Two-dimensional H in a trap and in an electric field of 0.15, odd in x: a lower bound from the local energy, built term by term

An electron moves in the xz plane at distance r from a nucleus of charge 1 fixed at the origin. A harmonic trap of frequency 0.15 is centred on the origin. An electric field of 0.15 is parallel to z. E is the lowest level that is odd in x. In atomic units
  H = −∇²/2 + V, with V = −1/r + 3z/20 + 9r²/800.
A large variational calculation gives E ≈ −0.360128 (computed). The task is to prove a lower bound without a basis set.

The configurations are |z| ≤ r. The lowest state is unique and has no nodes beyond those that its symmetry forces, so it is χ times a function of r and z, where χ = x. As ∇²χ = 0, ∇²(χf) = χΔf, where Δf = ∇²f + 2∇χ·∇f/χ. Then
  |∇r|² = 1, |∇z|² = 1, ∇r·∇z = z/r, Δr = 3/r, Δz = 0.

The local energy of φ = χ exp(−S) is
  W = Hφ/φ = V + ΔS/2 − |∇S|²/2.
For any state ψ of this form, integration by parts gives ⟨ψ|H − W|ψ⟩ = ∫|∇ψ − ψ∇φ/φ|²/2 ≥ 0, so E ≥ inf W (Barta's inequality). Here S must be finite inside the region. It may have cusps, but no kink across a line, which would add a delta function to W. W is concave in the coefficients of S, so optimizing them is a convex problem with one constraint for each configuration, and only a few constraints are active. Adding a multiple of f to S changes W at the rate Δf/2 − ∇S·∇f. It can raise the best bound by at most its coefficient times the sum of these rates, weighted by the active constraints' Lagrange multipliers. Limits are for ε → 0⁺. Where W diverges, the constraint is that its leading coefficient is not negative, and the rates are those of that coefficient. The rates use the printed coefficients. Multipliers and optimized values are only computed. The multipliers add up to 1, apart from those where W diverges, and negligible ones are left out. “Proved” means that W ≥ the bound, with its denominators cleared, was verified rigorously for all configurations by Bernstein subdivision. Proved bounds are rounded down, and the gaps and their percentages come from the bounds and E as printed.

Start with S = αr + βz, for which
  W = (3α − 2)/(2r) − α²/2 − β²/2 − αβz/r + 3z/20 + 9r²/800.
With β = 0.5 and α = 0.8, E ≥ −0.516 is proved, which leaves a gap of 0.16 to the computed E.
At the optimum, the active constraints are:
  (1) r = 7, z = −7 (along −z): W = −α²/2 + αβ − β²/2 + 3α/14 − 3593/5600, multiplier 0.83
  (2) r = 1, z = 1 (along +z): W = −α²/2 − αβ − β²/2 + 3α/2 − 671/800, multiplier 0.17
Constraint (1) lies on r = ℓ, z = −ℓ for some ℓ, where
  W = (3α − 2)/(2ℓ) − (α − β)²/2 − 3ℓ/20 + 9ℓ²/800.

Each new term comes from a scan of simple ones, with constants sized from the variational wave function. Every candidate in turn is added, with all the coefficients roughly optimized, and one is picked by how much of the gap it closes, with a penalty for a long Δf. The other candidates shown are sampled afterwards, favouring those that gain, but leaving out any that beat it or nearly tie. Pairs of the candidates shown are tried too, though some may be skipped. A pair is kept only if it looks clearly better than those tried that include the term picked and have no tiny coefficient. The search also tries dropping a term that it added earlier, or changing any constant in it. These tries are reported only when they are adopted.

Round 1. About 50 candidates are tried for a term γf, including these:
  f = r² − z², Δf = 6.
  f = z³/(2 + r), Δf = 6z/(2 + r) − 9z³/(r(2 + r)²) + 2z³/(2 + r)³.
  f = z²/(50 + r²), Δf = 2/(50 + r²) − 16z²/(50 + r²)² + 8r²z²/(50 + r²)³.
  f = 1/(1 + r + z), Δf = −3/(r(1 + r + z)²) + 4/(1 + r + z)³ + 4z/(r(1 + r + z)³).
  f = 1/(3 + r − z), Δf = −3/(r(3 + r − z)²) + 4/(3 + r − z)³ − 4z/(r(3 + r − z)³).
  f = ln(0.3 + r + z), Δf = 3/(r(0.3 + r + z)) − 2/(0.3 + r + z)² − 2z/(r(0.3 + r + z)²).
With all the coefficients optimized again:
  f | rates at (1), (2) | weighted sum | best γ | bound
  r² − z² | 3, 3 | 3 | 0.031 | −0.428
  z³/(2 + r) | 3.5, −0.62 | 2.8 | 0.032 | −0.461
  z²/(50 + r²) | −0.041, −0.033 | −0.040 | −5.5 | −0.414
  1/(1 + r + z) | −0.21, 0.27 | −0.13 | −0.26 | −0.489
  1/(3 + r − z) | 0.0021, −0.17 | −0.027 | −4.5 | −0.478
  ln(0.3 + r + z) | 0.71, −0.86 | 0.44 | 0.088 | −0.490
Keep z²/(50 + r²), so that S = αr + βz + γz²/(50 + r²).
With γ = −6, β = 0.07 and α = 0.7, E ≥ −0.415 is proved, which leaves a gap of 0.055.
At the optimum, the active constraint is:
  (1) r = 5.91, z = −5.03 (at 148° to +z): multiplier 1

Round 2. About 45 candidates are tried for a term δf, including these:
  f = z/(20 + r)², Δf = 6z/(20 + r)⁴ − 10z/(r(20 + r)³).
  f = ln(30 + r − z), Δf = 3/(r(30 + r − z)) − 2/(30 + r − z)² + 2z/(r(30 + r − z)²).
  f = ln(10 + r²), Δf = 8/(10 + r²) − 4r²/(10 + r²)².
One more from the sample is left out, because its weighted sum of rates is unreliable.
With all the coefficients optimized again:
  f | rate at (1) | best δ | bound
  z/(20 + r)² | 0.000087 | 120 | −0.408
  ln(30 + r − z) | −0.0025 | −12 | −0.404
  ln(10 + r²) | −0.020 | −1.8 | −0.392
Keep ln(10 + r²), so that S = αr + βz + γz²/(50 + r²) + δ ln(10 + r²).
With δ = −1.8, γ = −4, β = 0.35 and α = 1.25, E ≥ −0.394 is proved, which leaves a gap of 0.034.
At the optimum, the active constraints are:
  (1) r = 6.55, z = −5.77 (at 152° to +z): multiplier 0.79
  (2) r = 1.74, z = −0.42 (at 104° to +z): multiplier 0.21

Round 3. About 45 candidates are tried for a term ηf, including these:
  f = ln(3 + r + z), Δf = 3/(r(3 + r + z)) − 2/(3 + r + z)² − 2z/(r(3 + r + z)²).
  f = r² − z².
  f = z/(2 + r)², Δf = 6z/(2 + r)⁴ − 10z/(r(2 + r)³).
  f = z²/(5 + r)², Δf = 2/(5 + r)² − 14z²/(r(5 + r)³) + 6z²/(5 + r)⁴.
  f = z/(10 + r²), Δf = 8r²z/(10 + r²)³ − 12z/(10 + r²)².
  f = r², Δf = 8.
One more from the sample is left out, because its weighted sum of rates is unreliable.
With all the coefficients optimized again:
  f | rates at (1), (2) | weighted sum | best η | bound
  ln(3 + r + z) | −0.0061, −0.049 | −0.015 | −0.99 | −0.380
  r² − z² | 0.047, 0.48 | 0.14 | 0.0099 | −0.392
  z/(2 + r)² | −0.00046, −0.010 | −0.0025 | −3.5 | −0.386
  z²/(5 + r)² | −0.0022, 0.025 | 0.0035 | 2.5 | −0.386
  z/(10 + r²) | −0.00060, −0.011 | −0.0028 | −4.0 | −0.387
  r² | 0.59, 1.7 | 0.82 | 0.018 | −0.385
Keep ln(3 + r + z), so that S = αr + βz + γz²/(50 + r²) + δ ln(10 + r²) + η ln(3 + r + z).
With η = −1, δ = −2.3, γ = −4.6, β = 0.585 and α = 1.66, E ≥ −0.381 is proved, which leaves a gap of 0.021.
At the optimum, the active constraints are:
  (1) r = 6.29, z = −4.97 (at 142° to +z): multiplier 0.54
  (2) r = 7.8, z = −7.8 (along −z): multiplier 0.25
  (3) r = 1.82, z = −0.38 (at 102° to +z): multiplier 0.11
  (4) r = 2.8, z = −2.8 (along −z): multiplier 0.1

Round 4. About 45 candidates are tried for a term ζf, including these:
  f = 1/(1 + r + z).
  f = ln(30 + r − z).
  f = z/(50 + r²), Δf = 8r²z/(50 + r²)³ − 12z/(50 + r²)².
  f = r².
  f = ln(1 + r + z), Δf = 3/(r(1 + r + z)) − 2/(1 + r + z)² − 2z/(r(1 + r + z)²).
  f = z/(100 + r²), Δf = 8r²z/(100 + r²)³ − 12z/(100 + r²)².
  f = z³/(20 + r), Δf = 6z/(20 + r) − 9z³/(r(20 + r)²) + 2z³/(20 + r)³.
With all the coefficients optimized again:
  f | rates at (1), (2), (3), (4) | weighted sum | best ζ | bound
  1/(1 + r + z) | 0.063, −0.19, 0.13, −0.54 | −0.053 | −0.13 | −0.3769
  ln(30 + r − z) | −0.0022, −0.0089, 0.010, 0.015 | −0.00081 | −12 | −0.3776
  z/(50 + r²) | −0.00065, 0.0022, −0.0044, 0.0042 | 0.00014 | no gain (meaning under about 1% of what is left to gain)
  r² | −0.28, −0.31, 1.4, 4.2 | 0.35 | 0.022 | −0.3740
  ln(1 + r + z) | −0.11, 0.19, −0.19, 0.54 | 0.021 | 0.30 | −0.3765
  z/(100 + r²) | −0.00025, 0.0018, −0.0024, 0.0011 | 0.00016 | 16 | −0.3790
  z³/(20 + r) | −0.66, 1.1, −0.057, −0.33 | −0.12 | −0.0059 | −0.3797
Keep r², so that S = αr + βz + γz²/(50 + r²) + δ ln(10 + r²) + η ln(3 + r + z) + ζr².
With ζ = 0.022, η = −0.8, δ = −1.2, γ = −3.8, β = 0.64 and α = 1.097, E ≥ −0.3747 is proved, which leaves a gap of 0.015.

In all, S = 1.097r + 0.64z − 3.8z²/(50 + r²) − 1.2 ln(10 + r²) − 0.8 ln(3 + r + z) + 0.022r²
gives E ≥ −0.3747. The gap is 9.3% of the first one. Optimized, all the terms give −0.3740, and leaving out one that was added earlier would give:
  without z²/(50 + r²): −0.501
  without ln(10 + r²): −0.397
  without ln(3 + r + z): −0.385